TM gap above band 2 of a rectangular photonic crystal of square rods, with plane group pg

Light in the plane of an infinite crystal obeys −∇²E = (2πν)² εE, for the field perpendicular to the plane, where ν is 1 over the vacuum wavelength. The cell is spanned by perpendicular vectors of lengths 1 and 1.5. With centres in fractional coordinates, ε = 16 in squares of side 0.12 (parallel to the axes) centred at (0, 0.35) and (0, 0.85); ε = 16 in squares of side 0.24 (parallel to the axes) centred at (0.45, 0.05) and (0.55, 0.55); and ε = 2 elsewhere. Bound max ν₂(k) and min ν₃(k) over the Brillouin zone.

Bounds, including that on |k|, are rounded outwards (lower ones down, upper ones up). So are the percentages that bound gap/midgap, which come from the printed bounds on ν.

Wave vectors are listed in the reciprocal basis, so exp(2πi G·r) is periodic for integers G = (h, j), and |G|² = h² + (4/9)j². The squares fill f = 2×0.12²/1.5 ≈ 0.01920 and 2×0.24²/1.5 ≈ 0.07680 of the cell. So ε has mean 3.344 and Fourier coefficients 14 × Σ f F S, where F is the product of sin x/x at x = π × side × each Cartesian component of G, and S is the mean of exp(−2πi G·r) over the centres. These are the first few, with each entry calculated from unrounded values:

G | G² | F | S | coefficient
(0, 1) | 4/9 | 0.990, 0.958 | 0, 0 | 0
(1, 0) | 1 | 0.976, 0.908 | 1, −0.951 | −0.666
(1, 1) | 13/9 | 0.966, 0.870 | 0, −0.095 − 0.294i | −0.089 − 0.275i
(0, 2) | 16/9 | 0.958, 0.840 | −0.309 + 0.951i, 0.809 − 0.588i | 0.651 − 0.286i
(1, 2) | 25/9 | 0.936, 0.763 | −0.309 + 0.951i, −0.769 + 0.559i | −0.709 + 0.698i
(2, 0) | 4 | 0.908, 0.662 | 1, 0.809 | 0.820
(0, 3) | 4 | 0.908, 0.662 | 0, 0 | 0

Write [g] for a function's matrix in the kept plane waves. Ritz's method, with [ε], gives upper bounds. By Cauchy–Schwarz, multiplication by a positive g is at least the operator that is [1/g]⁻¹ on those waves and 0 on the rest. Apply that to g = c − ε, with a constant c > 16. The omitted waves then decouple and see ε = c. So replacing [ε] by c − [1/g]⁻¹ gives lower bounds, so long as each omitted wave has |k + G|² ≥ cν².

Symmetry and time reversal leave 1/4 of the zone, a quadrilateral with corners Γ = (0, 0), Y = (0, 1/2), X = (1/2, 0) and S = (1/2, 1/2). There |k| ≤ 0.60093, so c = (least omitted |G| − 0.60093)²/0.46², rounded down, serves up to ν = 0.46. Where a coarse search puts the edges:

waves | next G² | c | ν₂ at (3/8, 0) | ν₃ at (1/2, 1/4) | time
15 | 4 | 9.25 | ≤ 0.324, no lower bound | ≤ 0.339, no lower bound | 3 ms
47 | 97/9 | 33.9 | [0.298, 0.312] | [0.314, 0.331] | 8 ms
133 | 256/9 | 105 | [0.3082, 0.3103] | [0.3266, 0.3288] | 50 ms
349 | 676/9 | 307 | [0.30969, 0.31009] | [0.32810, 0.32851] | 0.7 s

With 349 waves, the symmetry points and corners have:

k | vacuum ν² | ν₂ | ν₃
Γ | 0, 4/9 (×2) | [0.296, 0.297] | [0.393, 0.395]
Y | 1/9 (×2), 1 (×2) | [0.177, 0.178] | [0.431, 0.432]
X | 1/4 (×2), 25/36 (×4) | [0.292, 0.294] | [0.331, 0.332]
S | 13/36 (×4) | [0.274, 0.275] | [0.359, 0.361]

The quadratic form is convex in k. So on a triangle, the top Ritz value in the centre's two lowest states is greatest at a corner, and bounds ν₂ from above. Five triangles give ν₂ ≤ 0.3312:

corners | its ν there
Γ, Y, S | 0.3312, 0.1873, 0.3190
Γ, (1/4, 0), (1/4, 1/4) | 0.3038, 0.3142, 0.2895
(1/4, 0), X, (1/4, 1/4) | 0.3126, 0.3265, 0.3002
(1/4, 1/4), X, (1/2, 1/4) | 0.3204, 0.3128, 0.3012
(1/4, 1/4), (1/2, 1/4), S | 0.2907, 0.3106, 0.2931

For ν₃, take the lower-bound form, replace it by its tangent in k at the centre, and add a large penalty, of rank two, on its own two lowest states there. The least eigenvalue is then at most ν₃², and concave in k, so it's least at a corner. Five triangles give ν₃ ≥ 0.2825:

corners | its ν there
Γ, Y, (1/4, 1/4) | 0.3620, 0.4170, 0.3818
Γ, (1/4, 0), (1/4, 1/4) | 0.3780, 0.3822, 0.3844
(1/4, 0), X, (1/4, 1/4) | 0.3807, 0.2825, 0.3776
(1/4, 1/4), Y, S | 0.3863, 0.4118, 0.3064
(1/4, 1/4), X, S | 0.3662, 0.2915, 0.3276

Now bisect the worst cell repeatedly, each half keeping its parent's bound if that is better.

triangles | max ν₂ ≤ | min ν₃ ≥ | gap/midgap ≥ | time
2 + 2 | 0.3415 | 0.2734 | not proved | 0.4 s
5 + 5 | 0.3312 | 0.2825 | not proved | 1.3 s
20 + 20 | 0.3134 | 0.3212 | 2.4% | 5.9 s
80 + 80 | 0.3108 | 0.3274 | 5.2% | 26 s

So 0.3108 < ν < 0.3274 has no TM mode. Conversely ν₂ ≥ 0.3103 at (11/32, 0) and ν₃ ≤ 0.3280 at (1/2, 7/32), which encloses both edges and limits the ratio to 5.6%. Before rounding, the cutoff's uncertainty in those two levels makes up 95% of the enclosures' combined width. Those two Ritz states hold 81% and 51% of their electric energy where ε = 16.

TE modes fill this gap: band 2 runs from below 0.219 at Y to above 0.408 at Γ.

With 147 waves and other sizes:

side | max ν₂ | min ν₃
0.09, 0.21 | [0.329, 0.334] | [0.346, 0.351]
0.11, 0.23 | [0.314, 0.319] | [0.332, 0.337]
0.13, 0.25 | [0.300, 0.305] | [0.318, 0.322]
0.15, 0.27 | [0.289, 0.292] | [0.304, 0.308]